A renormalized lower bound for the spin-½ XY chain with off-diagonal exchange

Each site n ∈ ℤ has a spin Sₙ of length ½ (ħ = 1), and

H = Σₙ [SˣₙSˣₙ₊₁ + 0.5 SʸₙSʸₙ₊₁ + 0.25 (SᶻₙSˣₙ₊₁ + SˣₙSᶻₙ₊₁)].

Bound the ground-state energy per site, e, by consistent marginals that a matrix-product tensor compresses.

Bounds are rounded outwards (lower ones down, upper ones up). Gaps come from the printed numbers.

Turning every second spin by π about y makes the summand −SˣₙSˣₙ₊₁ + 0.5 SʸₙSʸₙ₊₁ − 0.25 (SᶻₙSˣₙ₊₁ + SˣₙSᶻₙ₊₁), and all below is in that frame. Take the matrix-product state with A(↑) = [[−7, 3], [3, 1]] and A(↓) = [[9, 2], [2, −1]]. On the entries 11, 12, 22 of a symmetric M, its transfer map M → ΣAMAᵀ is [[130, −6, 13], [−3, −3, 1], [13, 2, 2]], with leading eigenvalue 131.43. Contracting with the fixed point [[0.909, −0.020], [−0.020, 0.091]] (shown rounded) on both sides gives ⟨SˣₙSˣₙ₊₁⟩ = 0.2313, ⟨SʸₙSʸₙ₊₁⟩ = −0.0492, ⟨SᶻₙSˣₙ₊₁⟩ = 0.0407 and ⟨SˣₙSᶻₙ₊₁⟩ = 0.0407, so e ≤ −0.2762. Bond dimension χ = 16 gives e ≤ −0.276524. The best product state found has −0.264754, which puts the correlation energy at about 0.011770. Gaps to −0.276524, in brackets below, are fractions of that.

Minimizing the energy over density matrices of a window whose left and right marginals agree gives e ≥ −0.37501 on 2 sites (837%), −0.288 on 3 (98%), −0.288 on 4 (98%), −0.2789 on 5 (20%), −0.2789 on 6 (20%) and −0.27715 on 7 (5.3%), the last in 1 s.

Beyond six sites, keep only ω = (1⊗W⊗1)ρ(1⊗W⊗1)ᵀ, of side 4χ², where W sends the inner spins to the product of their matrices: ↑↑ → [[58, −18], [−18, 10]], ↑↓ → [[−57, −17], [29, 5]], ↓↑ → [[−57, 29], [−17, 5]], ↓↓ → [[85, 16], [16, 5]], and so on. If R and L multiply in one more spin's matrix on the right and on the left, the next length's ω′ ⪰ 0 has tr_right ω′ = (1⊗R)ω(1⊗R)ᵀ and tr_left ω′ = (L⊗1)ω(L⊗1)ᵀ. The true state meets all these conditions whatever the tensor, so each entry below is a lower bound on e. A column ends when it stalls, closes the gap or grows costly.

sites | side of ρ | the tensor above | a χ = 3 tensor with energy −0.276519 | a χ = 4 tensor with energy −0.276522
8 | 256 | −0.27715 (5.3%), 0.2 s | −0.27715 (5.3%), 0.4 s | −0.27715 (5.3%), 2 s
12 | 4096 | −0.27693 (3.4%), 0.3 s | −0.276594 (0.59%), 1 s | −0.276585 (0.52%), 10 s
16 | 65536 | −0.27693 (3.4%), 0.3 s | −0.276555 (0.26%), 2 s | −0.276538 (0.12%), 18 s
24 | 2²⁴ | not run | −0.276552 (0.24%), 4 s | −0.276535 (0.093%), 38 s
32 | 2³² | not run | −0.276552 (0.24%), 5 s | not run

Compression leaves a gap of 0.000011 at best in this table, 57 times smaller than the 0.000626 of seven full sites. A random χ = 2 tensor gives −0.27700 (4.0%) on 12 sites. Altogether −0.276535 ≤ e ≤ −0.276524. The lower bound comes from the table's entry for 24 sites and χ = 4, and the upper from the state with χ = 16, by separate certificates that are not printed.

uncertified mean, in the turned frame | optimum on 24 sites, χ = 4 | a trial state of large χ
SˣₙSˣₙ₊₁ | 0.2284 | 0.2284
SʸₙSʸₙ₊₁ | −0.0545 | −0.0544
SᶻₙSˣₙ₊₁ | 0.0418 | 0.0418
SˣₙSᶻₙ₊₁ | 0.0418 | 0.0418